Random pinning in a harmonic pyrochlore lattice: the zero-point energy

Atoms of mass 1 on the infinite pyrochlore lattice (corner-sharing tetrahedra) have one displacement x each. A site has 6 neighbours. A bond costs ½K(x_i − x_j)², with K = 1, and each site has a tether x². Independently, with probability 1/5, each tether has its stiffness multiplied by 4.
Bound the quantum ground-state energy per atom, e, with ħ = 1.

Bounds and ranges, including those in percent, are rounded outwards (lower ends down, upper ends up). Gaps and other percentages come from the printed bounds.

Let ξ = 1 or 4 be the factor on a tether's stiffness, so that ξ_k = ⟨ξᵏ⟩ = 1.6, 4, 13.6, 52. With D the force-constant matrix in mass-weighted coordinates, e = ½ tr √D per atom. This is 1.393833 to 1.393834 if every ξ = 1, and 1.862971 to 1.862972 if every ξ = 4. It is jointly concave in the ξ's and, as a trace norm, jointly convex in their square roots. By Jensen's inequality, the uniform crystal with ξ = 1.6 gives e ≤ 1.5008, and that with ξ = 1.44 = ⟨√ξ⟩² gives e ≥ 1.4730. Raising one ξ lowers D^(−1/2), and with it the slope of e in any other, so e is also concave in the probability. Two pure domains thus give e ≥ 4/5 × 1.393833 + 1/5 × 1.862971 ≥ 1.4876.

At most μ₀ = 1 mode per atom can have ω > 0. The moments μ_k = tr Dᵏ per atom are sums over closed walks on the atoms. Staying has the weight (6 + 2ξ)/m, and stepping along a bond −K/m. Using one tether j times brings a factor ξ_j:
μ₁ = 6 + 2ξ₁ = 9.2
μ₂ = 42 + 24ξ₁ + 4ξ₂ = 96.4
μ₃ = 312 + 252ξ₁ + 72ξ₂ + 8ξ₃ = 1112
μ₄ = 2382 + 2496ξ₁ + 960ξ₂ + 48ξ₁² + 192ξ₃ + 16ξ₄ = 13781.68

Now 2e sums ω over the modes, and μ_k sums ω²ᵏ. By Hölder's inequality, e ≤ ½√(μ₀μ₁) ≤ 1.5166 and e ≥ ½√(μ₁³/μ₂) ≥ 1.4210. Polynomials that are nonnegative for ω ≥ 0 and have no odd power beyond ω, summed over the modes, do better:
(ω − 3)⁴(ω² + 12ω + 45) = ω⁶ − 45ω⁴ + 1215ω² − 3888ω + 3645 ≥ 0, so 7776e ≤ 3645μ₀ + 1215μ₁ − 45μ₂ + μ₃, or e ≤ 1.4914.
ω(ω − 3)²(ω − 4)²(61ω³ + 854ω² + 4309ω + 8232) = 61ω⁸ − 3194ω⁶ + 64621ω⁴ − 762480ω² + 1185408ω ≥ 0, so 2370816e ≥ 762480μ₁ − 64621μ₂ + 3194μ₃ − 61μ₄, or e ≥ 1.4747.

Such polynomials with n double roots need the moments up to μ_2n, and the best roots are Gauss nodes. The moments are exact, from an expansion in the fluctuations of ξ with the listed number of terms.
n | μ_2n/μ_(2n−1) | terms | e ≥ | e ≤ | gap/upper bound | seconds from n − 1 to n
2 | 12.4 | 38 | 1.4794 | 1.4902 | 0.72% | 0.003
3 | 13.6 | 164 | 1.48747 | 1.48845 | 0.066% | 0.004
4 | 14.3 | 638 | 1.488163 | 1.488353 | 0.013% | 0.007
5 | 14.7 | 2468 | 1.488311 | 1.488340 | 0.0019% | 0.02
6 | 14.9 | 9433 | 1.488333 | 1.488339 | 0.00040% | 0.06
In all, 1.488333 ≤ e ≤ 1.488339.

The random mixture lies 0.045% to 0.046% above two pure domains. At other probabilities, with n = 9:
probability | μ₁ | μ₂ | e ≥ | e ≤ | excess over domains
0.1 | 8.6 | 83.2 | 1.441133 | 1.441134 | 0.026% to 0.027%
0.25 | 9.5 | 103 | 1.511905 | 1.511906 | 0.052% to 0.053%
0.5 | 11 | 136 | 1.629415 | 1.629416 | 0.062% to 0.063%
0.75 | 12.5 | 169 | 1.746422 | 1.746423 | 0.042% to 0.043%
0.9 | 13.4 | 188.8 | 1.816403 | 1.816404 | 0.018% to 0.020%